A strict-correlation bound on the ground state of three electrons hopping on 5 sites of a honeycomb lattice

A finite lattice model has three spin-polarized electrons, at most one per site. Along two unit vectors at 60°, the sites are A (2,0), B (2,1), C (3,1), D (0,2), E (1,2):

    A
     B C
  D E

The screened pair energy 200 exp(−r/5)/r is rounded to w = 164, 82, 67, 45 at squared distances r² = 1, 3, 4, 7. A trap 8r² around B gives the rounded site energies v = A 8, B 0, C 8, D 24, E 8. With n_i counting the particles on site i, the Hamiltonian is Ĥ = T + Σ v_i n_i + W, where W is the total repulsion and T hops with amplitude −t = −50 along the bonds AB, BC, BE, DE. E₀ is its lowest eigenvalue.

Bounds are rounded outwards (lower ones down, upper ones up). Gaps come from the printed numbers.

The pair energies are
    B   C  D   E
A 164  82 67  82
B     164 82 164
C         45  82
D            164

Upper bounds. Without hopping, the best configuration (list of occupied sites) is ACD, with repulsion 82 + 67 + 45 = 194 and site energy 40, so E₀ ≤ 234. A trial vector from diagonalizing 10 states gives E₀ ≤ 160.72, with ⟨n⟩ = A 0.88, B 0.21, C 0.91, D 0.69, E 0.32 (rounding makes them total 3.01). Gaps are relative to the 73.28 that hopping gains.

Lower bounds. For any potential u, Ĥ = (T + Σ (v_i + u_i) n_i) + (W − Σ u_i n_i). The first part describes free fermions, and is at least the sum of its lowest filled levels, which are rounded down here. The second is classical, and is at least its minimum over the 10 configurations.
1. Take u = 0. The filled levels sum to −87.06 − 24.41 + 8.00 = −103.47. The classical minimum is 194, at ACD. So E₀ ≥ 90.53 (gap 96%).
2. Take u = −v, which leaves bare hopping. The filled levels sum to −92.39 − 38.27 + 0.00 = −130.66. The classical minimum is 194 + 40 = 234, at ACD. So E₀ ≥ 103.34 (gap 78%).
3. Take the mean field of the trial occupations, Σ_{j≠i} w_ij ⟨n_j⟩, rounded and shifted: u = (18, 239, 0, 6, 130). The filled levels sum to −9.06 + 10.13 + 20.31 = 21.38. The classical minimum is 410 − 387 = 23, at ABE. So E₀ ≥ 44.38 (gap 159%).
4. Maximize over u, which is Kohn–Sham theory with the strictly correlated functional, and round: u = (22, 119, 0, 8, 60). The filled levels sum to −30.39 − 0.23 + 21.53 = −9.09. The classical minimum is 313 − 149 = 164, at ABD (tied with ACD, ACE and BCD). So E₀ ≥ 154.91 (gap 7.9%).

Before u is rounded, mixtures of the free ground states and of the classical minima share one density, A 0.85, B 0.24, C 0.90, D 0.63, E 0.37 (uncertified; rounding makes them total 2.99). The determinant of the filled levels is itself a trial state, with energy at most 163.1. The gap of 5.81 has two sources: the trial vector lies 1.65 above step 4's sum of levels and 4.16 above its classical minimum. Eight of the vector's likeliest configurations are
configuration | repulsion W | Σu | W − Σu above its minimum | probability
ACD | 82 + 67 + 45 = 194 | 30 | 0 | 0.523
ACE | 82 + 82 + 82 = 246 | 82 | 0 | 0.260
BCD | 164 + 82 + 45 = 291 | 127 | 0 | 0.088
ABD | 164 + 67 + 82 = 313 | 149 | 0 | 0.064
BCE | 164 + 164 + 82 = 410 | 179 | 67 | 0.023
ABE | 164 + 82 + 164 = 410 | 201 | 45 | 0.021
ABC | 164 + 82 + 164 = 410 | 141 | 105 | 0.0092
CDE | 45 + 82 + 164 = 291 | 68 | 59 | 0.0078

Changing the hopping, with u optimized anew and each gap relative to that hopping's gain:
t | E₀ ≥, with u = 0 | E₀ ≥, best u | E₀ ≤ | gap
3 | 207.0 | 233.56877 | 233.56988 | 0.26%
10 | 192.3 | 229.317 | 229.427 | 2.4%
30 | 142.2 | 198.57 | 201.11 | 7.7%
50 | 90.5 | 154.91 | 160.72 | 7.9%
100 | −39.8 | 32.00 | 42.62 | 5.5%
300 | −562.1 | −484.93 | −469.66 | 2.2%